Counting the levels of a sum of two powers

In the continuum in three dimensions, H = −∇² + V(r) (ħ = 1, mass ½), with V(r) = r² − 15/√r. For E = 10, 5 and −1, limit the number N(ℓ) of levels below E with angular momentum ℓ, and the total Σ(2ℓ + 1)N(ℓ).

Limits and their constants are rounded outwards to the digits shown (lower ones down, upper ones up), before being turned into whole counts. The tables' limits and the percentages come from the printed numbers.

In t = ln r, N(ℓ) counts the levels of −d²/dt² − q below −λ², where λ = ℓ + ½ and q = r²(E − V). At E = 10, q = 15r^(3/2) + 10r² − r⁴, which peaks at r ≈ 2.9 and vanishes at 4.17. As q ≤ 87.47 ≤ 9.5², only ℓ ≤ 8 can count (Hardy). Each nodal interval needs its own share of ∫q₊^p dt, where q₊ = max(q, 0) (Bargmann for p = 1, otherwise Glaser–Martin–Grosse–Thirring):
∫q₊ dt ≈ 96.505, times 1/2, gives N ≤ 48.26/λ
∫q₊² dt ≈ 5547.4, times 3/16, gives N ≤ 1041/λ³
∫q₊⁴ dt ≈ 2.8892×10⁷, times 945/8192, gives N ≤ 3333000/λ⁷
∫√q₊ dt ≈ 16.631, times 2/π, gives N ≤ 10.59, as V is monotonic (Calogero–Cohn)
Solvable wells in t, with y ∝ r^b, give both limits. Morse's c + A(2y − y²) has ⌈(√A − √(λ² − c))/|b| − ½⌉ levels. A negative count means none. Interval arithmetic proves:
(a) Aimed at ℓ = 0, y = (r/2.9)² allows q ≥ 87(2y − y²), so N ≥ ⌈4.163 − λ/2⌉.
(b) Aimed at ℓ = 6, y = (r/3)² allows q ≤ 10.43 + 81(2y − y²), so N ≤ ⌈4.000 − √(λ² − 10.43)/2⌉ for λ² > 10.43.
(c) Aimed at ℓ = 0, y = (r/2.9)^(3/2) allows q ≤ 89(2y − y²), so N ≤ ⌈5.790 − 2λ/3⌉.
The table has the three integral limits that depend on λ, which are to be rounded down, and the lettered ones, which are to be rounded up. Then come the range that all the limits prove, Calogero and Cohn's included, and the true N from a validated node count.
ℓ | p=1 | p=2 | p=4 | (a) | (b) | (c) | proved | N
0 | 96.6 | 8330 | 427000000 | 3.91 | none | 5.46 | 4–6 | 5
1 | 32.2 | 309 | 196000 | 3.41 | none | 4.79 | 4–5 | 4
2 | 19.4 | 66.7 | 5470 | 2.91 | none | 4.13 | 3–5 | 4
3 | 13.8 | 24.3 | 519 | 2.41 | 3.33 | 3.46 | 3–4 | 3
4 | 10.8 | 11.5 | 89.2 | 1.91 | 2.44 | 2.79 | 2–3 | 3
5 | 8.78 | 6.26 | 21.9 | 1.41 | 1.78 | 2.13 | 2 | 2
6 | 7.43 | 3.80 | 6.80 | 0.91 | 1.18 | 1.46 | 1–2 | 2
7 | 6.44 | 2.47 | 2.50 | 0.41 | 0.62 | 0.79 | 1 | 1
8 | 5.68 | 1.70 | 1.04 | −0.09 | 0.07 | 0.13 | 0–1 | 0
The total, 148, is bracketed by 4 + 12 + 15 + 21 + 18 + 22 + 13 + 15 = 120 and 6 + 15 + 25 + 28 + 27 + 22 + 26 + 15 + 17 = 181. For ℓ ≤ 8, Bargmann alone allows 822, and all the integrals 402. Numerically, as λ rises from ½, N drops at λ ≈ 1.28, 2.99, 4.77, 6.58 and 8.42. These have Σλ ≈ 24.04 and Σλ³ ≈ 1019, which are 50% and 98% of their Lieb–Thirring limits, 48.26 and 1041.

At E = 5, q = 15r^(3/2) + 5r² − r⁴, which peaks at r ≈ 2.5 and vanishes at 3.59. As q ≤ 51.52 ≤ 7.5², only ℓ ≤ 6 can count. The integrals are about 58.715, 1983.4, 3577500 and 13.198, so N ≤ 29.36/λ, 371.9/λ³, 412700/λ⁷ and 8.41.
(a) Aimed at ℓ = 0, y = (r/2.5)² allows q ≥ 51(2y − y²), so N ≥ ⌈3.070 − λ/2⌉.
(b) Aimed at ℓ = 4, y = (r/2.6)² allows q ≤ 9.13 + 45(2y − y²), so N ≤ ⌈2.855 − √(λ² − 9.13)/2⌉ for λ² > 9.13.
(c) Aimed at ℓ = 0, y = (r/2.5)^(3/2) allows q ≤ 52(2y − y²), so N ≤ ⌈4.308 − 2λ/3⌉.
ℓ | p=1 | p=2 | p=4 | (a) | (b) | (c) | proved | N
0 | 58.8 | 2980 | 52900000 | 2.82 | none | 3.98 | 3–4 | 4
1 | 19.6 | 111 | 24200 | 2.32 | none | 3.31 | 3–4 | 3
2 | 11.8 | 23.9 | 677 | 1.82 | none | 2.65 | 2–3 | 3
3 | 8.39 | 8.68 | 64.2 | 1.32 | 1.98 | 1.98 | 2 | 2
4 | 6.53 | 4.09 | 11.1 | 0.82 | 1.19 | 1.31 | 1–2 | 1
5 | 5.34 | 2.24 | 2.72 | 0.32 | 0.56 | 0.65 | 1 | 1
6 | 4.52 | 1.36 | 0.85 | −0.18 | −0.02 | −0.02 | 0 | 0
The total, 62, is bracketed by 3 + 9 + 10 + 14 + 9 + 11 = 56 and 4 + 12 + 15 + 14 + 18 + 11 = 74.

At E = −1, q = 15r^(3/2) − r² − r⁴, which peaks at r ≈ 1.9 and vanishes at 2.82. As q ≤ 22.65 ≤ 5.5², only ℓ ≤ 4 can count. The integrals are about 27.570, 408.97, 142270 and 9.3145, so N ≤ 13.79/λ, 76.69/λ³, 16420/λ⁷ and 5.93.
(a) Aimed at ℓ = 0, y = (r/1.9)² allows q ≥ 22(2y − y²), so N ≥ ⌈1.845 − λ/2⌉.
(b) Aimed at ℓ = 0, y = (r/1.9)^(3/2) allows q ≤ 23(2y − y²), so N ≤ ⌈2.698 − 2λ/3⌉.
ℓ | p=1 | p=2 | p=4 | (a) | (b) | proved | N
0 | 27.6 | 614 | 2110000 | 1.59 | 2.37 | 2–3 | 3
1 | 9.20 | 22.8 | 962 | 1.09 | 1.70 | 2 | 2
2 | 5.52 | 4.91 | 26.91 | 0.59 | 1.04 | 1–2 | 1
3 | 3.94 | 1.79 | 2.56 | 0.09 | 0.37 | 1 | 1
4 | 3.07 | 0.85 | 0.44 | −0.41 | −0.30 | 0 | 0
The total, 21, is bracketed by 2 + 6 + 5 + 7 = 20 and 3 + 6 + 10 + 7 = 26.